A four-state model of the dipole moment μ_z of HAsS, bounded by hand

HAsS lies in the yz plane, with z pointing from As to S and H on the +y side. It has As–H = 1.56 Å, As–S = 2.06 Å and ∠HAsS = 101°. Take the Coulomb Hamiltonian Ĥ of 10 electrons (40 more are frozen) in 8 orbitals: 16a′² 17a′² 18a′² 6a″² 19a′² of Hartree–Fock (RHF) in cc-pVDZ, and the 3 virtual combinations closest to the STO-3G space. A is the dipole moment μ_z, Σqz over all charges q, about the centre of nuclear charge (in D).

Keep only the RHF determinant Φ and the normalized parts 6a″² → 7a″² of ĤΦ, 6a″ → 7a″ of AΦ and 18a′ 6a″ → 7a″ 20a′ of ĤΦ. In that order, rounding defines a finite model. With rows separated by semicolons, the energy above Φ's, in 0.01 Eh, is
H = [0, 10, 0, 8; 10, 43, 7, 8; 0, 7, 29, 4; 8, 8, 4, 78],
and A = −2.332 + 0.1B, with
B = [0, 0, 61, 0; 0, 56, 61, 0; 61, 61, 28, 44; 0, 0, 44, 45].
Enclose ⟨B⟩ in the lowest eigenvector ψ of H, whose eigenvalue is E₀. Bounds are rounded outwards.

The bounds on s² and 2sΔ, and the second proof's energy U, are rounded up before they are used. Widths and the percentage come from the printed numbers.

Without its first row and column, H has Gershgorin discs that start at 43 − 7 − 8 = 28, 29 − 7 − 4 = 18 and 78 − 8 − 4 = 66. By interlacing, its second eigenvalue is at least β = 18. The discs of B give −138 ≤ B ≤ 194. A trial vector with mean energy U and variance σ² is within an angle of ψ whose sine s obeys s² ≤ σ²/(σ² + (β − U)²). If B has mean b and variance Δ² in it, splitting ψ along and across it gives b − 2sΔ − s²(b + 138) ≤ ⟨B⟩ ≤ b + 2sΔ + s²(194 − b).

Φ itself has U = b = 0, σ² = 10² + 8² = 164 and Δ² = 61² = 3721. So s² ≤ 164/(164 + 18²) ≈ 0.337, 2sΔ ≤ 70.9, and ⟨B⟩ lies in [−118, 137].

First-order perturbation theory gives (1, −10/43, 0/29, −8/78), and 20 times that rounds to v = (20, −5, 0, −2). Then v·v = 429, Hv = (−66, −31, −43, −36) and Bv = (0, −280, 827, −90), so U = −1093/429 ≈ −2.5478, σ² = 8462/429 − U² ≈ 13.234, b = 1580/429 ≈ 3.683 and Δ² = 770429/429 − b² ≈ 1782. So s² ≤ 13.234/(13.234 + 20.548²) ≈ 0.0304, 2sΔ ≤ 14.8, and ⟨B⟩ lies in [−16, 25].

Correcting each entry but the first by its residual over H_ii − U gives (20, −5 + 43.7/45.5, 43/31.5, −2 + 41.1/80.5), and 5 times that rounds to v = (100, −20, 7, −7). Then v·v = 10498, Hv = (−256, 133, 35, 122) and Bv = (427, −693, 4768, −7), so U = −28869/10498 ≈ −2.74995, σ² = 99334/10498 − U² ≈ 1.8999, b = 89985/10498 ≈ 8.572 and Δ² = 23396451/10498 − b² ≈ 2155. So s² ≤ 1.8999/(1.8999 + 20.75²) ≈ 0.00440, 2sΔ ≤ 6.16, and ⟨B⟩ lies in [1, 16].

A second proof needs no gap. If H + λB − L is positive, its mean in ψ gives λ⟨B⟩ ≥ L − E₀ ≥ L − U, with U = −2.749 from the last v. Each L is just under the lowest eigenvalue of H + λB, found numerically, at the best of 12 round λ of each sign. For λ = 0.02 and L = −2.654 that matrix is [2.654, 10, 1.22, 8; 10, 46.774, 8.22, 8; 1.22, 8.22, 32.214, 4.88; 8, 8, 4.88, 81.554]. Eliminating from the last row up, exactly but shown rounded, leaves [1.8692, 9.2152, 0.7413; 9.2152, 45.9892, 7.7413; 0.7413, 7.7413, 31.922], then [1.852, 9.0355; 9.0355, 44.1119], and finally 1.852 − 9.0355²/44.1119 ≈ 0.001. All pivots are positive, so ⟨B⟩ ≥ (−2.654 + 2.749)/0.02 = 4.75.

For λ = −0.02 and L = −2.956 that matrix is [2.956, 10, −1.22, 8; 10, 44.836, 5.78, 8; −1.22, 5.78, 31.396, 3.12; 8, 8, 3.12, 80.056]. Eliminating from the last row up, exactly but shown rounded, leaves [2.1566, 9.2006, −1.5318; 9.2006, 44.0366, 5.4682; −1.5318, 5.4682, 31.2744], then [2.0815, 9.4684; 9.4684, 43.0805], and finally 2.0815 − 9.4684²/43.0805 ≈ 0.0005. All pivots are positive, so ⟨B⟩ ≤ (−2.956 + 2.749)/(−0.02) = 10.35.

The second proof's interval is 2.7 times narrower than the first proof's best. Together they put ⟨B⟩ in [4.75, 10.35], and this model's ⟨A⟩ in [−1.857, −1.297] D. Diagonalization (uncertified) gives E₀ = −2.777, a second eigenvalue of 26.6 against β = 18, and ⟨B⟩ = 7.585, of whose size the width is 74%. With all ¹A′ states of these orbitals, ⟨A⟩ would be −1.79; the bounds cover neither the truncation nor the rounding.